Completing the square for H₉⁸⁺ as a centred square prism

Nucleus 1 (charge 1) is at (0,0,0); nuclei 2–5 (charge 1) are at height z = 1, 0.7 from the z axis, at azimuths 0°, 90°, 180° and 270°; nuclei 6–9 (charge 1) are at height z = −1, 0.7 from the z axis, at azimuths 0°, 90°, 180° and 270°. They are held fixed. An electron in ℝ³, at distances r₁, …, r₉ from them, has H = −½Δ − 1/r₁ − … − 1/r₉ in atomic units. We bound its ground energy E from below by an inequality that holds point by point.

Bounds are rounded outwards (lower ones down, upper ones up), and the proved floor on W also leaves a small margin. Gaps, and the percentages of them closed, come from the printed numbers.

For any real vector field F, ‖∇ψ + Fψ‖² ≥ 0 shows that E is at least the infimum of W = V + ½div F − ½|F|², V being H's potential. With unit vectors uᵢ pointing away from the nuclei, div uᵢ = 2/rᵢ. So F = u₁ + u₂ + u₃ + u₄ + u₅ + u₆ + u₇ + u₈ + u₉ cancels V exactly, but reaches |F| = 9 far away and proves only E ≥ −40.5.

The point group D₄h makes the sites within {2–9} equivalent. The distances are
site | to 1 | to 2–9
1 | – | 1.22 (×8)
2 | 1.22 | 0.990 (×2), 1.4, 2, 2.23 (×2), 2.44

Keep those cusps but let F = Σ fᵢuᵢ weaken with tᵢ = rᵢ/(rᵢ + 1.2). Then V + ½div F = Σ [(fᵢ − Zᵢ)/rᵢ + ½uᵢ·∇fᵢ], Zᵢ being the charges. Tuning the coefficients, and then searching among round ones nearby, gives
f₁ = 1 − 0.5t₁ + 0.8t₁² + 1.6t₁(t₂+t₃+t₄+t₅+t₆+t₇+t₈+t₉),
f₂ = 1 − 2.3t₂ − 2.7t₂² + t₂t₁ + 0.2t₂(t₃+t₅) + 0.2t₂t₄ − 0.8t₂t₆ + 0.3t₂(t₇+t₉) + 1.3t₂t₈,
and the others by symmetry. Far away every t is 1, so Σ fᵢ = 14.1 + 8×(−1.3) = 3.7 and W = −6.845. At some nearer points, in floating point, with W from the two rounded columns before it:
point | all tᵢ | all fᵢ | V + ½div F | ½F² | W
midway 2–3 | 0.48 0.29 0.29 0.48 0.48 0.63 0.63 0.66 0.66 | 4.12 0.53 0.53 −0.06 −0.06 −0.59 −0.59 −0.95 −0.95 | −5.906 | 0.784 | −6.690
midway 1–2 | 0.34 0.34 0.44 0.49 0.44 0.56 0.59 0.60 0.59 | 3.10 0.35 0.02 −0.21 0.02 −0.40 −0.59 −0.78 −0.59 | −6.526 | 0.350 | −6.876
midway 2–4 | 0.45 0.37 0.37 0.37 0.37 0.64 0.64 0.64 0.64 | 3.87 0.29 0.29 0.29 0.29 −0.78 −0.78 −0.78 −0.78 | −6.490 | 0.441 | −6.931
midway 2–6 | 0.37 0.45 0.54 0.59 0.54 0.45 0.54 0.59 0.54 | 3.43 0.05 −0.34 −0.63 −0.34 0.05 −0.34 −0.63 −0.34 | −5.479 | 1.469 | −6.948
midway 2–7 | 0.29 0.48 0.48 0.55 0.55 0.48 0.48 0.55 0.55 | 2.86 −0.13 −0.13 −0.50 −0.50 −0.13 −0.13 −0.50 −0.50 | −5.835 | 1.172 | −7.007
At a nucleus W stays finite, but can depend on the direction of approach: −6.19 at 1 and −6.31 ± 0.43 at 2. The lowest value that a search finds is −7.030, at the distances 1.5, 0.86, 0.86, 0.86, 0.86, 2.6, 2.6, 2.6, 2.6 from the nuclei. Points prove nothing between them, so interval arithmetic covers space, up to symmetry, with about 70000 boxes, and proves W ≥ −7.04 in all of them and beyond. Hence E ≥ −7.04.

W is concave in the coefficients, so tuning them is a convex problem. The proved floors below come from unrounded coefficients, tuned with a penalty on their size and a margin far away to spare boxes; the last column is the optimum without those, on sample points and uncertified. If ten million boxes give no proof, the penalty is raised, and the table counts only the last try. Gaps are measured from the top of −6.8214 ≤ E ≤ −6.8198, which 18 Sturmian shells give in 2.9 s.
terms in fᵢ | coefficients | E ≥ | gap/(−E) | boxes | time | optimum
tᵢ | 2 | −8.84 | 30% | 2000 | 0.5 s | −8.82
up to tᵢ² | 4 | −8.21 | 20% | 40000 | 0.4 s | −8.17
up to tᵢ⁴ | 8 | −7.32 | 7.3% | 400000 | 0.9 s | −7.28
up to tᵢ², tᵢtⱼ | 11 | −6.94 | 1.8% | 600000 | 5.4 s | −6.92
up to tᵢ³, tᵢtⱼ | 13 | −6.902 | 1.2% | 4000000 | 31 s | −6.897
up to tᵢ⁴, tᵢtⱼ, tᵢ²tⱼ, tᵢtⱼ² | 29 | −6.844 | 0.35% | 7000000 | 64 s | −6.832

From the optimum −8.17, two more powers of tᵢ close 66% of the gap, and the products tᵢtⱼ instead close 93%. In the second row, 64% of the optimum's Lagrange multipliers sit within 0.06 of {2–9}, where W swings over −6.41 ± 1.76 with the direction. With the products that swing is ± 0.14. Leaving out one product and its symmetric partners lowers the optimum −6.92 to −6.95 for t₂t₃ (0.990 apart) and −6.95 for t₂t₄ (1.4 apart), but widens the fourth row's optimal gap by under a fifth for t₁t₂ (1.22 apart), t₂t₆ (2 apart), t₂t₇ (2.23 apart) or t₂t₈ (2.44 apart).